²⁰F in the d5/2–s1/2 shell model with a surface delta force, spin 2

²⁰F is modelled as one proton and three neutrons outside an inert ¹⁶O core, in the finite basis of the orbits 0d5/2 and 1s1/2 at ε = 0 and 0.9 MeV. They interact only through the surface delta force −4πA δ(Ω₁₂), with all radial integrals set to 1 and A = 0.5 MeV for pairs of isospin 0 and 0.7 MeV for isospin 1. Bound E, the lowest of the 14 levels with spin I = 2.

Bounds are rounded outwards (lower ones down, upper ones up). Gaps come from the printed numbers, and each set of other percentages is rounded to sum to 100%.

Diagonal elements of the interaction V, in MeV:
d5/2–d5/2, J = 0…5: −2.10, −0.81, −0.48, −0.46, −0.20, −0.71
d5/2–s1/2, J = 2, 3: −0.40, −1.00 (T = 0) and −0.84, 0 (T = 1)
s1/2–s1/2, J = 0, 1: −0.70, −0.50
Between J = 0 pairs in d5/2, s1/2, V ≈ [−2.10, −1.21; −1.21, −0.70].

Average over all determinants of protons (d5/2)¹, neutrons (d5/2)³. Pair counts times means of the unrounded V, isospin 0 then 1, are 1.75·(−0.643) + 4.25·(−0.420) for d5/2–d5/2. With Σε = 0, this centroid, taken without regard to spin, is −2.91.

H is the sum over 6 pairs of V + (ε₁ + ε₂)/3, whose lowest eigenvalues, with their (J, T), are at least −2.672 (0, 1), −1.254 (3, 0), −1.146 (2, 1) and −1.105 (1, 0). So E ≥ 6·(−2.672) ≥ −16.04. By Yang's bound one pair state holds at most 4·14/(2·16) = 7/4 pairs, so filling the multiplets gives E ≥ (21/4)·(−2.672) + (3/4)·(−1.254) ≥ −14.97.

Minimizing ⟨H⟩ over two-body density matrices that obey necessary conditions gives a lower bound. Coupled to good angular momentum, the matrix has 16 entries, with ⟨I²⟩ = 6 (which fixes the spin only on average) and ⟨T²⟩ ≥ 2. D, Q and G require ⟨O†O⟩ ≥ 0 for O = aa, a†a† and a†a, and T1 and T2 require ⟨O†O + OO†⟩ ≥ 0 for a†a†a† and a†a†a, in blocks labelled by the rank and isospin of O. Where a row's optimum clearly violates a block not yet imposed, one is named. The last row gives up isospin averaging, to fix exactly Z = 1 valence proton.
conditions | blocks, largest size | E ≥ | gap | violated eigenvalue | time
D | 8, 2 | −11.53 | 230% | G(1, 0): −0.50 | 10 ms
DQ | 16, 2 | −11.53 | 230% | G(1, 0): −0.50 | 20 ms
DG | 20, 3 | −8.15 | 101% | T2(3/2, 1/2): −0.084 | 30 ms
DQG | 28, 3 | −8.15 | 101% | T2(3/2, 1/2): −0.084 | 30 ms
+T1 | 40, 6 | −8.15 | 101% | T2(3/2, 1/2): −0.084 | 50 ms
+T2 | 55, 18 | −7.42 | 73% | – | 0.1 s
+sharp Z | 62, 36 | −6.55 | 39% | – | 0.3 s
From above, diagonalization (51 states, 10 ms) gives −5.52. So −6.55 ≤ E ≤ −5.52 MeV, with the lower bound from the +sharp Z row, whose own certificate isn't printed. Gaps to that upper bound are shares of 2.61 MeV, the trial state's gain below the centroid.

In the trial state, the DQG certificate's squares make up its gap of 2.63 MeV (G 69%, D 31%). Of its 12 G blocks, these matter most. Listed, from unrounded values, are the lowest eigenvalue at the DQ optimum, the MeV lost if the block is dropped, its squares' value in the trial state, and the main transitions in its leading square.
block | eigenvalue | loss | value | transitions
(3, 0) | −0.31 | 0.50 | 1.58 | 43% s1/2→d5/2, 37% d5/2→d5/2, 20% d5/2→s1/2
(1, 0) | −0.50 | 0.072 | 0.15 | 74% s1/2→s1/2, 26% d5/2→d5/2
(5, 0) | −0.17 | 0.0065 | 0.09 | 100% d5/2→d5/2

The orbits' occupations (uncertified), and the number of pairs in the fullest J = 0 isotriplet:
optimum | d5/2 | s1/2 | pairs
DQ | 3.00 | 1.00 | 4.00
DQG | 3.41 | 0.59 | 1.82
+T1 | 3.41 | 0.59 | 1.82
+T2 | 3.37 | 0.63 | 1.64
diagonalization | 3.51 | 0.49 | 0.73

The lowest level of each of these spins, with the same H, has these two lower bounds and upper bound:
I | DQG | +T2, proton number fixed exactly | E ≤
0 | −8.44 | −6.20 | −4.96
1 | −8.38 | −6.51 | −4.93
2 | −8.15 | −6.55 | −5.52
3 | −7.73 | −6.29 | −4.98
4 | −7.11 | −5.76 | −5.06
5 | −6.34 | −4.99 | −4.39
6 | −5.36 | −3.93 | −2.88
These figures can't order I = 0, 1, 3 or 4 against I = 2. Above the I = 2 level, I = 5 lies at 0.53 to 2.16 and I = 6 lies at 1.59 to 3.67 MeV.